Closed-form bounds for an open chain of 8 sites in the Hubbard model

The eight sites have one orbital each, and the seven bonds are 1–2–…–8. The Hamiltonian is H = −t Σ hᵢⱼ + U Σ nᵢ↑nᵢ↓, where hᵢⱼ = Σσ (c†ᵢσ cⱼσ + h.c.) hops along a bond. Here t = 1 and U = 6, so energies are in units of t.

We bracket E₀, the lowest energy of this finite lattice model with eight electrons, from the bond graph and its spectrum. Working figures are rounded, while bounds come from interval arithmetic.

Bounds are rounded outwards (lower ones down, upper ones up), and working figures to the nearest. Gaps and percentages come from the printed bounds.

The graph is bipartite, with the four sites 1, 3, 5 and 7 on one sublattice and four on the other, so by Lieb's theorem the ground state has spin 0. Its adjacency matrix A has no zero eigenvalues, and the eigenvalues are ±x, where y = x² solves y⁴ − 7y³ + 15y² − 10y + 1 = 0. So x = 1.8794, 1.5321, 1 and 0.3473. Dropping the repulsion gives E₀ ≥ −2Σx ≥ −9.518.

At half filling the repulsion equals 3Σ(nᵢ − 1)². Give each site all of its repulsion and half of each hop. Its d neighbours act as one orbital with hopping √d/2, so that star's lowest energy is 1.5 − √(2.25 + d). With two of degree 1 and six of degree 2, E₀ ≥ −2×0.3028 − 6×0.5616 = −3.9752.

Langer and Mattis's bound splits H − 12 by spin, into two copies of Tσ + 1.5Σsᵢ(nᵢσ − ½), where Tσ is one spin's hopping and sᵢ = 2nᵢ,−σ − 1 = ±1 is conserved. With s the diagonal matrix of those signs, each is at least −½tr√(A² + 2.25 − 1.5(As + sA)). Changing sign on one sublattice reverses only the last term, so by concavity it can be dropped:
E₀ ≥ 12 − tr√(A² + 2.25) ≈ 12 − 2(2.4046 + 2.1441 + 1.8028 + 1.5397) = −3.7824, and the certified bound is E₀ ≥ −3.783.

Counting closed walks avoids the eigenvalues. From tr A² = 14, Jensen's inequality gives E₀ ≥ 12 − 8√(7/4 + 2.25) ≥ −4.000. The graph has seven bonds, six two-bond paths and five three-bond paths, so tr A⁴ = 2×7 + 4×6 = 38 and tr A⁶ = 2×7 + 12×6 + 6×5 = 116. The Gauss rule with these moments of y = x² has nodes at the roots of 3y² − 11y + 5, 0.532 and 3.135, with weights 4.256 and 3.744. It can only overestimate √(y + 2.25), whose fourth derivative is negative, so E₀ ≥ −3.787, which recovers 98% of the 0.217 that Jensen lost.

For upper bounds, let the two spins fill the negative levels of −A with opposite staggered potentials ±Δ. At Δ = 2.7, with ω = √(x² + Δ²), each eigenvalue ±x contributes −x²/ω to the hopping energy and Δ/ω to the total staggered moment.

x | eigenvalues | ω | x²/ω | Δ/ω
1.8794 | 2 | 3.2897 | 1.0737 | 0.8207
1.5321 | 2 | 3.1044 | 0.7561 | 0.8697
1.0000 | 2 | 2.8792 | 0.3473 | 0.9378
0.3473 | 2 | 2.7222 | 0.0443 | 0.9918

The hopping energy is −4.4428, and the moment per site is m = 0.90500. Each site's double occupancy is (1 − mᵢ²)/4, and uneven moments only lower the total, so this spin-density wave's repulsion is at most 12(1 − m²) ≈ 2.1717, and E₀ ≤ −2.271. A self-consistent unrestricted determinant reaches −2.277, with |n↑ − n↓| = 0.94 (1, 8) and 0.89 (2, 3, 4, 5, 6, 7) on the sites in brackets.

A product of singlets puts the two-electron ground state on 1–2, 3–4, 5–6 and 7–8 (3 − √13 = −0.6056 each). The other three bonds average to zero, so E₀ ≤ −2.422.

With the product of singlets, −3.783 ≤ E₀ ≤ −2.422, a gap of 56% of that state's binding energy from separate sites. Redoing the closed-form constructions at other U, with Δ retuned (to 0, the free determinant, for U ≤ 1), gives (with a dash where no state binds by more than 1):

U | E₀ ≥ | ≤ spin-density wave | ≤ product of singlets | gap to the best of these
0.5 | −8.596 | −8.517 | −7.062 | 0.93%
1 | −7.814 | −7.517 | −6.246 | 4.0%
2 | −6.567 | −5.583 | −4.944 | 18%
4 | −4.863 | −3.295 | −3.313 | 47%
8 | −3.060 | −1.723 | −1.888 | 62%
16 | −1.683 | −0.871 | −0.984 | –